Three electrons in a tilted box with a barrier, in one dimension

Three electrons (ħ = m = 1) move in the continuum between hard walls at x = ±3, in the potential v(x) = 0.2x + 4χ[0, 1], where χ is 1 on its interval and 0 elsewhere. They have the softened Coulomb repulsion w(r) = 1/√(r² + 0.0625). E is the lowest doublet, and E′ the lowest quartet.

Bounds, including those on w, one-electron levels and Onsager's cost, are rounded outwards (lower ones down, upper ones up). Tabulated gaps come from the printed numbers.

The lowest one-electron levels are:
orbital | free wavenumber | energy to first order in v | certified at least
1 | (1/6)π | 0.137 + 1.218 | 0.162
2 | (1/3)π | 0.548 + 0.391 | 1.227
3 | (1/2)π | 1.234 + 0.667 | 1.480
4 | (2/3)π | 2.193 + 0.804 | 3.388
5 | (5/6)π | 3.427 + 0.556 | 3.863
Dropping w gives E ≥ 2 × 0.162 + 1.227 = 1.551, and w ≥ w(6) ≥ 0.166 for each of three pairs raises that to 2.049.

Onsager: w is positive definite, so the three electrons with countercharges 0.7, 0.8 and 0.7 at −2, −1 and 1.75 have energy ≥ 0, self-terms included. In place of their repulsion, v gains 0.7w(|x + 2|) + 0.8w(|x + 1|) + 0.7w(|x − 1.75|), at a cost of ½(3 + 0.7² + 0.8² + 0.7²)w(0) + 0.56w(1) + 0.56w(2.75) + 0.49w(3.75) ≤ 10.117. The new levels give E ≥ 2 × 3.153 + 3.426 − 10.117 = −0.385, worse than dropping w.

A preliminary trial state gives E ≤ 3.84. Bazley's inequality w ≥ P[P(w + c)⁻¹P]⁻¹P − c holds for any projection P and shift c > 0. If P keeps the orbital products with energy under the cutoff 3.84 + 3c, all others stay at or above 3.84, and a finite matrix gives the bound. Projected singly, the pairs in the orbitals (1,1,2), even or odd under exchange, would trade means for harmonic means:
pair | number | ⟨w⟩ | 1/⟨1/(w + 0.02)⟩ − 0.02
(1,1) even | 1 | 1.858 | 1.312
(1,2) odd | 1.5 | 0.377 − 0.023 ≈ 0.354 | 0.321
(1,2) even | 0.5 | 0.377 + 0.023 ≈ 0.400 | 0.325
First order is about 1.551 + 1.858 + 1.5 × 0.354 + 0.5 × 0.400 ≈ 4.140. The cutoff 3.9 keeps seven doublets and gives 3.540. The best trial state's main configurations in the first eight orbitals have these uncertified weights.
orbitals | energy | in that matrix's lowest state | in the best trial state
(1,1,2) | 2 × 0.162 + 1.227 = 1.551 | 0.9706 | 0.8901
(2,3,3) | 1.227 + 2 × 1.480 = 4.187 | left out | 0.0534
(1,1,3) | 2 × 0.162 + 1.480 = 1.804 | 0.0272 | 0.0270
(1,2,4) | 0.162 + 1.227 + 3.388 = 4.777 | left out | 0.0137
(1,2,5) | 0.162 + 1.227 + 3.863 = 5.252 | left out | 0.0055
(2,2,3) | 2 × 1.227 + 1.480 = 3.934 | left out | 0.0025
(1,1,4) | 2 × 0.162 + 3.388 = 3.712 | 0.0019 | 0.0015
all others | – | 0.0003 | 0.0063

Rayleigh–Ritz gives upper bounds, and gaps are relative to w's effect, 2.28.
c | cutoff | states | lower | upper | gap | time
0.02 | 3.9 | 7 | 3.54 | 4.09 | 24% | 50 ms
0.7 | 5.94 | 19 | 3.759 | 3.859 | 4.4% | 50 ms
2 | 9.84 | 54 | 3.805 | 3.837 | 1.4% | 50 ms
5 | 18.84 | 189 | 3.8231 | 3.8303 | 0.32% | 0.11 s
10 | 33.84 | 531 | 3.8272 | 3.8289 | 0.075% | 0.32 s
20 | 63.84 | 1504 | 3.82818 | 3.82855 | 0.016% | 3.2 s
At the fixed cutoff 33.84, c = 0.5 gives 3.8216, c = 5 gives 3.8262, c = 10 gives 3.8272 and c = 11 gives only the omitted states' 33.84 − 3 × 11 = 0.84. Altogether 3.82818 ≤ E ≤ 3.82855. Even without w, the enclosures of the orbital energies would leave a gap of 0.00012.

The same method encloses the other state.
state | bound without w | main orbitals and weight | lower | upper | minus E
lowest quartet | 2.869 | (1,2,3), 99% | 4.43350 | 4.43370 | [0.60495, 0.60552]

Other repulsions give:
w | E | E′ − E
0.1/√(r² + 0.0625) | [1.80658, 1.80676] | [1.22373, 1.22410]
0.25/√(r² + 0.0625) | [2.17400, 2.17441] | [1.09452, 1.09512]
0.5/√(r² + 0.0625) | [2.75768, 2.75866] | [0.90339, 0.90458]
1.5/√(r² + 0.0625) | [4.7838, 4.7856] | [0.40145, 0.40350]